Ground-state phase diagram of the Ising model on the hexagonal lattice of chains

The infinite hexagonal lattice of chains consists of the integer points (x, y, z), with metric R² = 3x² + 3xy + 3y² + 2z². Each site has a spin σ = ±1, and H = Σ J σᵢσⱼ, counting each pair once, with couplings labelled by symmetry class.

class | R² | example | pairs per site
1 | 2 | (0,0,0) to (0,0,1) | 1
2 | 3 | (0,0,0) to (1,0,0) | 3
6 | 11 | (0,0,0) to (1,0,2), Δz = ±2 | 6

Bound the ground-state energy per site, E₀, for all real J₁, J₂ and J₆.

With spatial averages C = ⟨σᵢσⱼ⟩, the energy per site is E = J₁C₁ + 3J₂C₂ + 6J₆C₆. An inequality that holds in every state of a small cluster can be averaged over all the cluster's symmetry images. That makes it a linear constraint on these moments in any configuration, periodic or not. Below, a, b, c, … are the values on a cluster's sites, in order, and brackets give the classes of their pairs.

On the triangle a (0,0,0), b (0,1,0), c (1,0,2) [ab in class 2; ac, bc in 6], ⟨(a+b−c)²⟩ = 3 + 2C₂ − 4C₆ ≥ 1, as the sum is odd, so L₁ = 1 + C₂ − 2C₆ ≥ 0.
On the sites of L₁, (a+b+c)² ≥ 1 gives L₂ = 1 + C₂ + 2C₆ ≥ 0.
On the equilateral triangle a (0,0,0), b (1,0,0), c (0,1,0) [all pairs in class 2], (a+b+c)² ≥ 1 gives L₃ = 1 + 3C₂ ≥ 0.
On the parallelogram a (1,0,1), b (1,0,0), c (0,0,0), d (0,0,−1) [ab, cd in 1; bc in 2; da in 6], one of a = b, b = c, c = d, d ≠ a must fail. Their failure rates obey 2(1 − C₁)/2 + (1 − C₂)/2 + (1 + C₆)/2 ≥ 1, or L₄ = 2 − 2C₁ − C₂ + C₆ ≥ 0.
On the parallelogram a (1,0,0), b (0,0,0), c (0,0,−1), d (1,0,1) [bc, da in 1; ab in 2; cd in 6], one of a = b, b ≠ c, c ≠ d, d ≠ a must fail. Their failure rates obey (1 − C₂)/2 + 2(1 + C₁)/2 + (1 + C₆)/2 ≥ 1, or L₅ = 2 + 2C₁ − C₂ + C₆ ≥ 0.
On a (0,0,0), b (1,0,0), c (0,0,1), d (1,0,1), e (0,1,2) [ac, bd in 1; ab, cd in 2; ad, bc, ce, de in a further class 3, with R² = 5; ae, be in 6], ⟨(c+d+e−a−b)²⟩ = 5 − 4C₁ + 4C₂ − 4C₆ ≥ 1, so L₆ = 1 − C₁ + C₂ − C₆ ≥ 0.
On the sites of L₆, ⟨(a+b+c+d−e)²⟩ = 5 + 4C₁ + 4C₂ − 4C₆ ≥ 1, so L₇ = 1 + C₁ + C₂ − C₆ ≥ 0.

These, with the obvious 1 − C₂ ≥ 0, enclose a polytope with 7 vertices. As E is linear, its least value at a vertex bounds E₀ from below.

vertex | k with Lₖ = 0 | C₁ | C₂ | C₆ | E
I | 1, 4, 6 | 1 | 1 | 1 | J₁ + 3J₂ + 6J₆
II | 2, 3, 4, 6 | 1 | −1/3 | −1/3 | J₁ − J₂ − 2J₆
III | 1, 5, 7 | −1 | 1 | 1 | 3J₂ + 6J₆ − J₁
IV | 2, 3, 5, 7 | −1 | −1/3 | −1/3 | −J₁ − J₂ − 2J₆
V | 1, 3, 7 | −1/3 | −1/3 | 1/3 | (6J₆ − J₁ − 3J₂)/3
VI | 2, 4, 5 | 0 | 1 | −1 | 3J₂ − 6J₆
VII | 1, 3, 6 | 1/3 | −1/3 | 1/3 | (J₁ − 3J₂ + 6J₆)/3

Periodic structures realize these:
I: σ = +1 everywhere.
II: σ = −1 only where y ≡ 0 mod 2 (2-site cell).
III: σ = −1 only where z ≡ 0 mod 2 (2-site cell).
IV: σ = −1 only where y + z ≡ 0 mod 2 (2-site cell).
V: σ = +1 only where x − y − z ≡ 0 mod 3 (3-site cell).
VI: σ = −1 only where z ≡ 0, 1 mod 4 (4-site cell).
VII: σ = −1 only where 2x − 2y − z ≡ 0, 1, 2 mod 6 (6-site cell).

As all 7 are realized, the bound is always exact. A realized vertex is a ground state wherever no adjacent vertex (in brackets) is lower:
I: J₂ + 2J₆ ≤ 0 (II), J₁ ≤ 0 (III), J₁ + 12J₆ ≤ 0 (VI), J₁ + 6J₂ + 6J₆ ≤ 0 (VII).
II: J₂ + 2J₆ ≥ 0 (I), J₁ ≤ 0 (IV), 4J₂ ≥ J₁ + 4J₆ (VI), 6J₆ ≥ J₁ (VII).
III: J₁ ≥ 0 (I), J₂ + 2J₆ ≤ 0 (IV), J₁ ≥ 6J₂ + 6J₆ (V), J₁ ≥ 12J₆ (VI).
IV: J₁ ≥ 0 (II), J₂ + 2J₆ ≥ 0 (III), J₁ + 6J₆ ≥ 0 (V), J₁ + 4J₂ ≥ 4J₆ (VI).
V: 6J₂ + 6J₆ ≥ J₁ (III), J₁ + 6J₆ ≤ 0 (IV), J₁ ≥ 0 (VII).
VI: J₁ + 12J₆ ≥ 0 (I), J₁ + 4J₆ ≥ 4J₂ (II), 12J₆ ≥ J₁ (III), 4J₆ ≥ J₁ + 4J₂ (IV).
VII: J₁ + 6J₂ + 6J₆ ≥ 0 (I), J₁ ≥ 6J₆ (II), J₁ ≤ 0 (V).

The last table starts from the box in which each moment has its own range, and admits the Lₖ by cluster size. It counts the region's vertices and those that a structure realizes. The searches whose results were kept took 0.7 s.

inequalities | vertices | realized | relative volume
none | 8 | 2 | 3.24
up to 3 sites | 8 | 4 | 1.44
up to 4 sites | 7 | 5 | 1.08
up to 5 sites | 7 | 7 | 1.00